Lehmann's bounds on four ¹Σ⁺ and three ³Σ⁺ levels of BH⁴⁺ at R = 3 bohr

Two electrons move in the continuum around fixed nuclei: B and H are a distance R apart, where R = 3. In atomic units Ĥ = h₁ + h₂ + 1/r₁₂, with h = −∇²/2 − 5/r_B − 1/r_H. Energies omit the nuclear repulsion, 5/3 ≈ 1.667. The point group is C∞v, of whose rotations about the z axis only multiples of 45° are used to sort the states. In each of the sectors ¹Σ⁺ (totally symmetric) and ³Σ⁺, the levels are E₀ ≤ E₁ ≤ …, with each multiplet counted once. Enclose the lowest few together.

Energy bounds are rounded outwards (lower ones and ρ down, upper ones up), and certified gaps are rounded up. Heights above E₀ and their percentages come from the printed bounds.

The states of h below −0.9 are counted by the eigenvalues above 1 of its Birman–Schwinger kernel. Expanding that in 1300 Sturmians, with a bound on the rest, shows that eigenvalue number 31 is at most 0.968, so there are only 30: 10×σ + 6×π + 3×δ + φ. Gaussian orbitals |i⟩ approximate those, and 5×σ + 3×π + δ more allow for correlation. Bounds on their residuals prove h ≥ Σ eᵢ|i⟩⟨i| − 0.9(1 − P), where P projects on all 43. These are the main ones used below, with their radius about the centre of charge, their mean inverse distance from each kind of centre (which shows where they sit) and their e:

orbital | √⟨r²⟩ | ⟨1/r_B⟩ | ⟨1/r_H⟩ | e
1σ | 0.608 | 5.00 | 0.33 | −12.836
2σ | 1.04 | 1.23 | 0.42 | −3.541
3σ | 1.51 | 1.26 | 0.28 | −3.401
4σ | 2.4 | 0.49 | 1.04 | −2.175
5σ | 2.5 | 0.56 | 0.31 | −1.690
6σ | 3.0 | 0.57 | 0.21 | −1.597

Without repulsion a configuration has its bare energy, the sum of its e. A state with an electron outside P is only known to lie above −12.836 − 0.9 = −13.736, a ceiling on every bound from these orbitals. Bazley's projection restores part of the repulsion: by Cauchy–Schwarz, 1/r₁₂ is at least the operator that is (Q r₁₂ Q)⁻¹ on a set Q of configurations and 0 elsewhere, so that replacement lowers every level.

Alone in Q, a configuration is lifted by 1/⟨r₁₂⟩, which is less than its true ⟨1/r₁₂⟩, while the others stay at their bare energies. The lowest few are:

sector | configuration | bare | ⟨r₁₂⟩ | bare + 1/⟨r₁₂⟩ | ⟨1/r₁₂⟩
¹Σ⁺ | (1σ)² | −12.836 − 12.836 = −25.672 | 0.4374 | −23.39 | 3.13
¹Σ⁺ | 1σ 2σ | −12.836 − 3.541 = −16.377 | 1.139 | −15.50 | 1.21
¹Σ⁺ | 1σ 3σ | −12.836 − 3.401 = −16.237 | 1.133 | −15.35 | 1.23
¹Σ⁺ | 1σ 4σ | −12.836 − 2.175 = −15.011 | 2.641 | −14.63 | 0.485
¹Σ⁺ | 1σ 5σ | −12.836 − 1.690 = −14.526 | 2.318 | −14.09 | 0.554
³Σ⁺ | 1σ 2σ | −12.836 − 3.541 = −16.377 | 1.177 | −15.53 | 1.03
³Σ⁺ | 1σ 3σ | −12.836 − 3.401 = −16.237 | 1.167 | −15.38 | 1.03
³Σ⁺ | 1σ 4σ | −12.836 − 2.175 = −15.011 | 2.646 | −14.63 | 0.459
³Σ⁺ | 1σ 5σ | −12.836 − 1.690 = −14.526 | 2.320 | −14.09 | 0.529
³Σ⁺ | 1σ 6σ | −12.836 − 1.597 = −14.433 | 2.518 | −14.04 | 0.513

That projection supplies a ρ ≤ Eₙ. Take the lowest n Ritz functions ψ of K correlated Gaussians, with upper bounds λ and residuals r = (Ĥ − λ)ψ. If their matrix of (Ĥ − x)(Ĥ − ρ) has k negative eigenvalues, then at least k levels lie between x and ρ, so Eₙ₋ₖ > x. That is Lehmann's bound. Even with half its kinetic energy, h is certified to stay above −27. So with T the electrons' kinetic energy and any s > 0, Ĥ + c ≥ (T + s)/2 for c = 54 + s/2. Dividing the product by Ĥ + c gives a weighted bound, in which (ρ + c)μ takes the place of ‖r‖² when x is near λ, for a certified μ ≥ 2⟨r|(T + s)⁻¹|r⟩. For comparison, "one by one" estimates the gap from applying that to single functions from the top down, each taking as its ρ the better of the result for the level above and Bazley's bound on it.

¹Σ⁺ has 15·16/2 (σ⊗σ) + 9·10/2 (π⊗π) + 4·5/2 (δ⊗δ) + 1·2/2 (φ⊗φ) = 176 configurations. With Q made from the lowest orbitals:

orbitals | size of Q | E₀ ≥ | E₁ ≥ | E₂ ≥ | E₃ ≥ | E₄ ≥
1 | 1 | −23.386 | −16.377 | −16.237 | −15.011 | −14.526
2 | 3 | −23.357 | −16.237 | −15.483 | −15.011 | −14.526
4 | 4 | −23.352 | −16.237 | −15.479 | −15.011 | −14.526
5 | 7 | −23.318 | −15.494 | −15.302 | −15.011 | −14.526
8 | 13 | −23.314 | −15.481 | −15.297 | −14.604 | −14.526
13 | 22 | −23.306 | −15.468 | −15.297 | −14.604 | −14.433
18 | 47 | −23.295 | −15.456 | −15.265 | −14.582 | −14.080
30 | 83 | −23.289 | −15.452 | −15.257 | −14.582 | −14.069
35 | 126 | −23.205 | −15.405 | −15.205 | −14.565 | −14.047
43 | 176 | −22.884 | −15.345 | −15.149 | −14.550 | −14.035

Take n = 4, ρ = −14.035, s = 20 and c = 64. In brackets is each Ritz value's gap to its weighted lower bound, with both rounded outwards:

K | λ₀ | λ₁ | λ₂ | λ₃ | seconds
8 | −22.224 (40.545) | −14.823 (29.814) | −14.577 (25.912) | −14.054 (13.230) | 0.3
16 | −22.649 (7.336) | −15.192 (9.524) | −14.961 (8.348) | −14.405 (4.885) | 0.5
32 | −22.690 (0.104) | −15.298 (2.887) | −15.098 (1.532) | −14.503 (1.633) | 1
64 | −22.696 (0.020) | −15.315 (0.174) | −15.119 (0.237) | −14.533 (0.552) | 2.5
128 | −22.6976 (0.0016) | −15.317 (0.015) | −15.122 (0.023) | −14.536 (0.081) | 8.1
256 | −22.69775 (0.00016) | −15.3175 (0.0017) | −15.1223 (0.0030) | −14.536 (0.013) | 31

At K = 256, the certified gaps compare with the estimates from the matrix's diagonal alone:

level | ‖r‖²/(ρ − λ) | unweighted gap | μ(ρ + c)/(ρ − λ) | weighted gap | one by one
E₀ | 5.88/8.66275 ≈ 0.68 | 1.7 | 2.63×10⁻⁵·49.965/8.66275 ≈ 0.00015 | 0.00016 | 0.00017
E₁ | 4.37/1.2825 ≈ 3.4 | 8.1 | 4.05×10⁻⁵·49.965/1.2825 ≈ 0.0016 | 0.0017 | 0.010
E₂ | 5.30/1.0873 ≈ 4.9 | 4.9 | 6.37×10⁻⁵·49.965/1.0873 ≈ 0.0029 | 0.0030 | 0.0055
E₃ | 4.94/0.501 ≈ 9.9 | 4.2 | 0.000113·49.965/0.501 ≈ 0.011 | 0.013 | 0.011

Unweighted, λ − ‖r‖²/(ρ − λ) is lower for the top function (about −24.44) than for the first (−23.38), and counting down from ρ gives the lowest bound to E₀.

level | leading configurations (uncertified) | best enclosure | height above E₀
E₀ | (1σ)² 98% | [−22.69791, −22.69775] | —
E₁ | 1σ 2σ 86%, 1σ 4σ 5% | [−15.3192, −15.3175] | [7.37855, 7.38041] (±0.013%)
E₂ | 1σ 3σ 88% | [−15.1253, −15.1223] | [7.57245, 7.57561] (±0.021%)
E₃ | 1σ 4σ 88%, 1σ 7σ 5% | [−14.549, −14.536] | [8.14875, 8.16191] (±0.081%)

³Σ⁺ has 15·14/2 (σ⊗σ) + 9·8/2 (π⊗π) + 4·3/2 (δ⊗δ) = 147 configurations. With Q made from the lowest orbitals:

orbitals | size of Q | E₀ ≥ | E₁ ≥ | E₂ ≥ | E₃ ≥
2 | 1 | −16.237 | −15.528 | −15.011 | −14.526
5 | 3 | −15.545 | −15.349 | −15.011 | −14.526
8 | 7 | −15.534 | −15.345 | −14.611 | −14.526
13 | 13 | −15.524 | −15.344 | −14.611 | −14.433
18 | 34 | −15.514 | −15.319 | −14.591 | −14.087
30 | 63 | −15.512 | −15.312 | −14.591 | −14.077
35 | 102 | −15.480 | −15.276 | −14.578 | −14.058
43 | 147 | −15.456 | −15.245 | −14.571 | −14.053

Take n = 3, ρ = −14.053, s = 20 and c = 64. In brackets is each Ritz value's gap to its weighted lower bound, with both rounded outwards:

K | λ₀ | λ₁ | λ₂ | seconds
12 | −15.335 (17.704) | −15.101 (8.923) | −14.406 (7.615) | 0.7
24 | −15.433 (6.041) | −15.219 (1.190) | −14.507 (1.719) | 1.5
48 | −15.445 (0.146) | −15.232 (0.204) | −14.557 (0.802) | 3.4
96 | −15.4475 (0.0223) | −15.234 (0.044) | −14.5625 (0.0921) | 8.5
192 | −15.4477 (0.0026) | −15.2348 (0.0050) | −14.5628 (0.0218) | 23
384 | −15.44780 (0.00039) | −15.23491 (0.00076) | −14.5629 (0.0029) | 84

At K = 384, the certified gaps compare with the estimates from the matrix's diagonal alone:

level | ‖r‖²/(ρ − λ) | unweighted gap | μ(ρ + c)/(ρ − λ) | weighted gap | one by one
E₀ | 4.62/1.39480 ≈ 3.3 | 8.5 | 1.06×10⁻⁵·49.947/1.39480 ≈ 0.00038 | 0.00039 | 0.0024
E₁ | 3.93/1.18191 ≈ 3.3 | 3.6 | 1.78×10⁻⁵·49.947/1.18191 ≈ 0.00075 | 0.00076 | 0.0013
E₂ | 4.73/0.5099 ≈ 9.3 | 4.0 | 2.80×10⁻⁵·49.947/0.5099 ≈ 0.0027 | 0.0029 | 0.0027

Unweighted, λ − ‖r‖²/(ρ − λ) is lower for the top function (about −23.86) than for the first (−18.75), and counting down from ρ gives the lowest bound to E₀.

level | leading configurations (uncertified) | best enclosure | height above E₀
E₀ | 1σ 2σ 82%, 1σ 3σ 14% | [−15.44819, −15.44780] | —
E₁ | 1σ 3σ 82%, 1σ 2σ 13% | [−15.23567, −15.23491] | [0.21213, 0.21328] (±0.27%)
E₂ | 1σ 4σ 92% | [−14.5658, −14.5629] | [0.88200, 0.88529] (±0.19%)